Bounding H² instead of H: the XY model on a triangle

Each site has a spin ½ with Pauli matrices X, Y, Z, and a string is a product of these. Enclose the lowest eigenvalue E₀ of
  (a) H = −2X₁X₂ − 2X₁X₃ − 2X₂X₃ − Y₁Y₂ − Y₁Y₃ − Y₂Y₃
  (b) H = −2X₁X₂ − 2X₁X₃ − 2X₂X₃ + 3Y₁Y₂ + 3Y₁Y₃ + 3Y₂Y₃

Bounds are rounded outwards (lower ones down, upper ones up). Percentages come from the rounded numbers as printed.

(a) A sum Σ aP of mutually anticommuting strings squares to Σ a², so it is at least −√(Σ a²). Splitting the terms into such groups,
  −2X₁X₂ − Y₁Y₃ ≥ −√(4 + 1) = −√5
  −Y₁Y₂ − 2X₂X₃ ≥ −√(1 + 4) = −√5
  −2X₁X₃ − Y₂Y₃ ≥ −√(4 + 1) = −√5
and E₀ ≥ −3√5 ≥ −6.7083.

In H², only commuting pairs leave cross terms:
  2(−2X₁X₂)(−2X₁X₃) = 8X₂X₃
  2(−2X₁X₂)(−2X₂X₃) = 8X₁X₃
  2(−2X₁X₂)(−Y₁Y₂) = −4Z₁Z₂
  2(−2X₁X₃)(−2X₂X₃) = 8X₁X₂
  2(−2X₁X₃)(−Y₁Y₃) = −4Z₁Z₃
  2(−2X₂X₃)(−Y₂Y₃) = −4Z₂Z₃
  2(−Y₁Y₂)(−Y₁Y₃) = 2Y₂Y₃
  2(−Y₁Y₂)(−Y₂Y₃) = 2Y₁Y₃
  2(−Y₁Y₃)(−Y₂Y₃) = 2Y₁Y₂
So H² = 15 + 8X₂X₃ + 8X₁X₃ − 4Z₁Z₂ + 8X₁X₂ − 4Z₁Z₃ − 4Z₂Z₃ + 2Y₂Y₃ + 2Y₁Y₃ + 2Y₁Y₂.

Grouping again,
  8X₁X₂ − 4Z₁Z₃ + 2Y₂Y₃ ≤ √(64 + 16 + 4) = 2√21
  −4Z₁Z₂ + 8X₂X₃ + 2Y₁Y₃ ≤ √(16 + 64 + 4) = 2√21
  2Y₁Y₂ + 8X₁X₃ − 4Z₂Z₃ ≤ √(4 + 64 + 16) = 2√21
Thus H² ≤ 15 + 6√21 and E₀ ≥ −6.5189.

For an upper bound, take the state (unnormalized, with Z = 1 on ↑):
  2|↑↑↓⟩ + 2|↑↓↑⟩ + 2|↓↑↑⟩ + |↓↓↓⟩ on sites 1, 2 and 3, with ⟨X₁X₂⟩ = ⟨X₁X₃⟩ = ⟨X₂X₃⟩ = 12/13, ⟨Y₁Y₂⟩ = ⟨Y₁Y₃⟩ = ⟨Y₂Y₃⟩ = 4/13
This gives ⟨H⟩ = −2·(12/13) − 2·(12/13) − 2·(12/13) − 4/13 − 4/13 − 4/13 = −84/13 ≤ −6.4615.

Hence −6.5189 ≤ E₀ ≤ −6.4615, a gap of 0.89% of the trial energy's depth below the spectrum's mean (at 0). Numerically (uncertified) E₀ ≈ −6.4641, so the lower bound has 95% of the slack.

(b) Grouping the terms,
  −2X₁X₂ + 3Y₁Y₃ ≥ −√(4 + 9) = −√13
  3Y₁Y₂ − 2X₂X₃ ≥ −√(9 + 4) = −√13
  −2X₁X₃ + 3Y₂Y₃ ≥ −√(4 + 9) = −√13
and E₀ ≥ −3√13 ≥ −10.8167.

The cross terms are
  2(−2X₁X₂)(−2X₁X₃) = 8X₂X₃
  2(−2X₁X₂)(−2X₂X₃) = 8X₁X₃
  2(−2X₁X₂)(3Y₁Y₂) = 12Z₁Z₂
  2(−2X₁X₃)(−2X₂X₃) = 8X₁X₂
  2(−2X₁X₃)(3Y₁Y₃) = 12Z₁Z₃
  2(−2X₂X₃)(3Y₂Y₃) = 12Z₂Z₃
  2(3Y₁Y₂)(3Y₁Y₃) = 18Y₂Y₃
  2(3Y₁Y₂)(3Y₂Y₃) = 18Y₁Y₃
  2(3Y₁Y₃)(3Y₂Y₃) = 18Y₁Y₂
So H² = 39 + 8X₂X₃ + 8X₁X₃ + 12Z₁Z₂ + 8X₁X₂ + 12Z₁Z₃ + 12Z₂Z₃ + 18Y₂Y₃ + 18Y₁Y₃ + 18Y₁Y₂. Shifting H cancels Y₂Y₃, Y₁Y₃ and Y₁Y₂: (H − 3)² = 48 + 20X₂X₃ + 20X₁X₃ + 12Z₁Z₂ + 20X₁X₂ + 12Z₁Z₃ + 12Z₂Z₃.

Grouping again,
  20X₁X₂ + 12Z₁Z₃ ≤ √(400 + 144) = 4√34
  12Z₁Z₂ + 20X₂X₃ ≤ √(144 + 400) = 4√34
  20X₁X₃ + 12Z₂Z₃ ≤ √(400 + 144) = 4√34
Thus (H − 3)² ≤ 48 + 12√34 and E₀ ≥ −7.8615.

For an upper bound, take the state:
  2|↑↑↑⟩ + |↑↓↓⟩ + |↓↑↓⟩ + |↓↓↑⟩ on sites 1, 2 and 3, with ⟨X₁X₂⟩ = ⟨X₁X₃⟩ = ⟨X₂X₃⟩ = 6/7, ⟨Y₁Y₂⟩ = ⟨Y₁Y₃⟩ = ⟨Y₂Y₃⟩ = −2/7
This gives ⟨H⟩ = −2·(6/7) − 2·(6/7) − 2·(6/7) + 3·(−2/7) + 3·(−2/7) + 3·(−2/7) = −54/7 ≤ −7.7142.

Hence −7.8615 ≤ E₀ ≤ −7.7142, a gap of 1.9% of the trial energy's depth below the spectrum's mean (at 0). Numerically E₀ ≈ −7.7178, so the lower bound has 98% of the slack.